Weighted clusters for the spin-1/2 Heisenberg model on a bond-depleted triangular lattice, J = (1, 1, 1, 1)

Spins 1/2 sit on an infinite triangular lattice with 1/6 of its bonds removed. Its 2D cell has four sites (A1, A2, B1, B2), and B1(1,0) is B1 shifted by (1,0) cells. Each cell's ten bonds form four symmetry classes:
class 1, J₁ = 1: A1–B1, A1–B1(1,0), A2–B2, A2–B2(−1,0) (making chains)
class 2, J₂ = 1: A1–A2, A1–A2(1,0) (making chains)
class 3, J₃ = 1: A1–B2, A2–B1 (making dimers)
class 4, J₄ = 1: A1–B2(0,1), A2–B1(0,−1) (making dimers)
H = Σ J Sᵢ·Sⱼ counts each bond once, with ħ = 1. Bound the ground-state energy per site, e.

Bounds are rounded outwards (lower ones down, upper ones up). Unless stated otherwise, gaps and percentages come from the printed numbers.

Let c₁, c₂, c₃, c₄ be the means of ⟨S·S⟩ over each class. Then e = c₁ + 0.5 c₂ + 0.5 c₃ + 0.5 c₄. Adding angular momenta shows 2c₁ + c₃ + c₄ ≥ −3/2 on a four-arm star (A1, B1, B2, B1(1,0), B2(0,1)) and 2c₁ + 2c₂ + c₃ + c₄ ≥ −2 on a six-arm star (A1, A2, B1, B2, A2(1,0), B1(1,0), B2(0,1)). Multiplying by 0.25 and 0.25 and summing gives e ≥ −0.8750.

Any state bounds e from above. These repeat a unit along the given cell vectors, perhaps with commuting or disjoint gates on top, so that interval arithmetic can evaluate them on the infinite lattice.
optimized unit | repeated by | e ≤
16 unentangled spins | (1,0) (0,4) | −0.4050
16 spins with 40 commuting gates exp(−iθSᶻSᶻ), one a bond, in local axes | (1,0) (0,4) | −0.5448
one 16-site cluster | (2,0) (0,2) | −0.5276
one 16-site cluster joined by three 4-site gates | (2,0) (1,−2) | −0.5633

For Anderson's cluster bound, spread one cell's total couplings, 4 for c₁, 2 for c₂, 2 for c₃ and 2 for c₄, over the matching terms in a cluster, to make an operator W. Averaged over its symmetry copies, ⟨W⟩ = 4e in the ground state, so e ≥ λ/4 for its lowest eigenvalue λ. The weights can be tuned, and other terms added with weights that cancel over equivalent places, since neither changes that average. These are five of 46 clusters tried with tuned weights, each the best trade-off of bound and simplicity in its size range, except V, picked as a weaker contrast:
I, A1 with four of its six neighbours and one further site: A1, B2, B2(0,1), A1(0,−1), A2, A2(1,0)
II, A1 with its six neighbours and one further site: A1, B2, B2(0,1), A1(0,−1), A2, A2(1,0), B1, B1(1,0)
III, A1 with its six neighbours and four further sites: A1, B2, B2(0,1), A2, A2(1,0), B1, B1(1,0), A1(1,0), A1(−1,0), A2(0,1), A2(1,1)
IV, A1 with its six neighbours and six further sites: A1, B2, B2(0,1), A1(0,−1), A2, A2(1,0), B1, B1(1,0), A1(0,1), A2(0,1), A2(1,1), A1(1,0), A1(−1,0)
V, a class-3 bond with its six neighbours and five further sites: A1, B2, A1(0,−1), B2(0,1), A1(0,1), A2, A2(1,0), B1, B1(1,0), B1(0,−1), B1(1,−1), A2(0,−1), A2(1,−1)

The table has certified lower bounds on e, with the number of free weights in brackets. The gap is from a row's best bound to the best trial state's energy, relative to that energy's magnitude, 0.5633.
cluster | sites | bonds by class | equal weights | tuned weights | added pair terms | added four-site terms | gap | seconds
I | 6 | 2+2+1+2 | −0.7640 | −0.7279 (1) | none free | none free | 29% | <0.1
II | 8 | 4+2+3+2 | −0.7171 | −0.6590 (3) | none free | none free | 17% | 0.2
III | 11 | 8+4+3+3 | −0.7332 | −0.6498 (6) | −0.6410 (11) | −0.6362 (51) | 13% | 2
IV | 13 | 8+6+4+4 | −0.6846 | −0.6409 (9) | −0.6343 (21) | not run | 13% | 3
V | 13 | 6+4+6+4 | −0.7336 | −0.6556 (8) | −0.6496 (21) | not run | 15% | 3
On IV, tuned weights close 36% of the gap from −0.6846 and added pair terms 5.4%. The 11 sites of III beat the 13 of V by 0.0134.

Number the sites of IV from 1 to 13. Each row's terms share its weight evenly.
for | terms | equal weight | mean in a ground state of that W | tuned weight
c₁ | 1–7, 1–8 | 1 | −0.340 | 2.47
c₁ | 2–5, 2–6 | 1 | −0.356 | 0.48
c₁ | 3–10, 3–11 | 1 | −0.388 | 0.51
c₁ | 7–13, 8–12 | 1 | −0.414 | 0.54
c₂ | 1–5, 1–6 | 2/3 | −0.147 | 1.67
c₂ | 5–13, 6–12 | 2/3 | −0.337 | 0.13
c₂ | 9–10, 9–11 | 2/3 | −0.397 | 0.2
c₃ | 1–2 | 0.5 | −0.014 | 0.65
c₃ | 3–9 | 0.5 | 0.200 | 0.26
c₃ | 5–7, 6–8 | 1 | 0.076 | 1.09
c₄ | 1–3 | 0.5 | −0.404 | 1.28
c₄ | 2–4 | 0.5 | −0.466 | 0.16
c₄ | 7–10, 8–11 | 1 | −0.386 | 0.56
Equal weights let c₂ be −0.397 on 9–10 but −0.147 on the equivalent 1–5. Tuning gives these two terms the weights 0.10 and 0.84, and both means become −0.118 in a mixture of the tuned W's lowest states. For total Sᶻ = 1/2, 3/2, 5/2, 7/2, 9/2, W's lowest levels are −2.5637, −2.5637, −2.5189, −2.1635, −1.6901, and no other sector goes below the least of them. With these rounded weights, interval Cholesky factorization proves W ≥ −2.5638, so e ≥ −0.6410. The table's −0.6409 comes from a separate certificate, with the weights tuned to seven decimals.

That optimum still tells apart operators that the lattice makes equivalent. Added terms equalize the sets (a), (b) and (c) in turn, each the best of up to four tried, using four of the twelve further free weights.
set | added terms | mean just before its turn | weight
(a) | S·S on 1–12, 1–13 | 0.171 | −0.26
(a) | S·S on 5–6 | 0.229 | 0.13
(a) | S·S on 10–11 | 0.206 | 0.13
(b) | S·S on 2–12, 2–13 | −0.031 | −0.22
(b) | S·S on 5–8, 6–7 | 0.038 | 0.22
(c) | S·S on 3–5, 3–6 | 0.097 | 0.2
(c) | S·S on 7–9, 8–9 | 0.071 | −0.2
The 13 earlier weights are now 2.55, 0.37, 0.58, 0.5, 1.83, −0.03, 0.2, 0.75, 0.39, 0.86, 1.42, 0.09, 0.49. With this rounding, W ≥ −2.5447, so e ≥ −0.6362, a gain of 0.0048. With unrounded weights, the three steps bring 44.5%, 42.4% and 13.1% of the gain. The table's −0.6343 comes from a separate certificate, with all 21 free weights tuned to seven decimals.

The best lower bound is the table's entry for IV with added pair terms, whose certificate isn't printed. So −0.6343 ≤ e ≤ −0.5633, which is 0.1583 to 0.2293 below the unentangled state's −0.4050. Diagonalizing 16 sites with periods (2,0) (0,2) gives an uncertified −0.6164.
uncertified mean | optimum of cluster IV | best trial state | difference × coefficient in e
c₁ | −0.3243 | −0.3086 | 0.0157
c₂ | −0.1214 | 0.0126 | 0.0670
c₃ | −0.0650 | −0.1224 | −0.0287
c₄ | −0.4335 | −0.3994 | 0.0171
The last column adds up to 0.0711, which differs from cluster IV's gap of 0.0710 owing to rounding.

Retuning cluster IV, without added terms, at other values of J₃ gives these bounds, beside its uncertified means:
J₃ | e ≥ | c₁ | c₂ | c₃ | c₄
0.25 | −0.6754 | −0.37 | −0.27 | 0.20 | −0.38
0.5 | −0.6516 | −0.37 | −0.24 | 0.17 | −0.40
0.75 | −0.6389 | −0.35 | −0.17 | 0.03 | −0.42
1.25 | −0.6597 | −0.30 | −0.02 | −0.22 | −0.42
1.5 | −0.7030 | −0.28 | 0.18 | −0.47 | −0.31
2 | −0.8408 | −0.20 | 0.16 | −0.61 | −0.22
Used as a trial state at another J₃, the original ground state has energy e + (0.5 c₃)(J₃ − 1), which can't be below that row's bound. Since e ≤ −0.5633, J₃ = 2 gives c₃ ≥ (−0.8408 + 0.5633)/0.5 ≥ −0.555.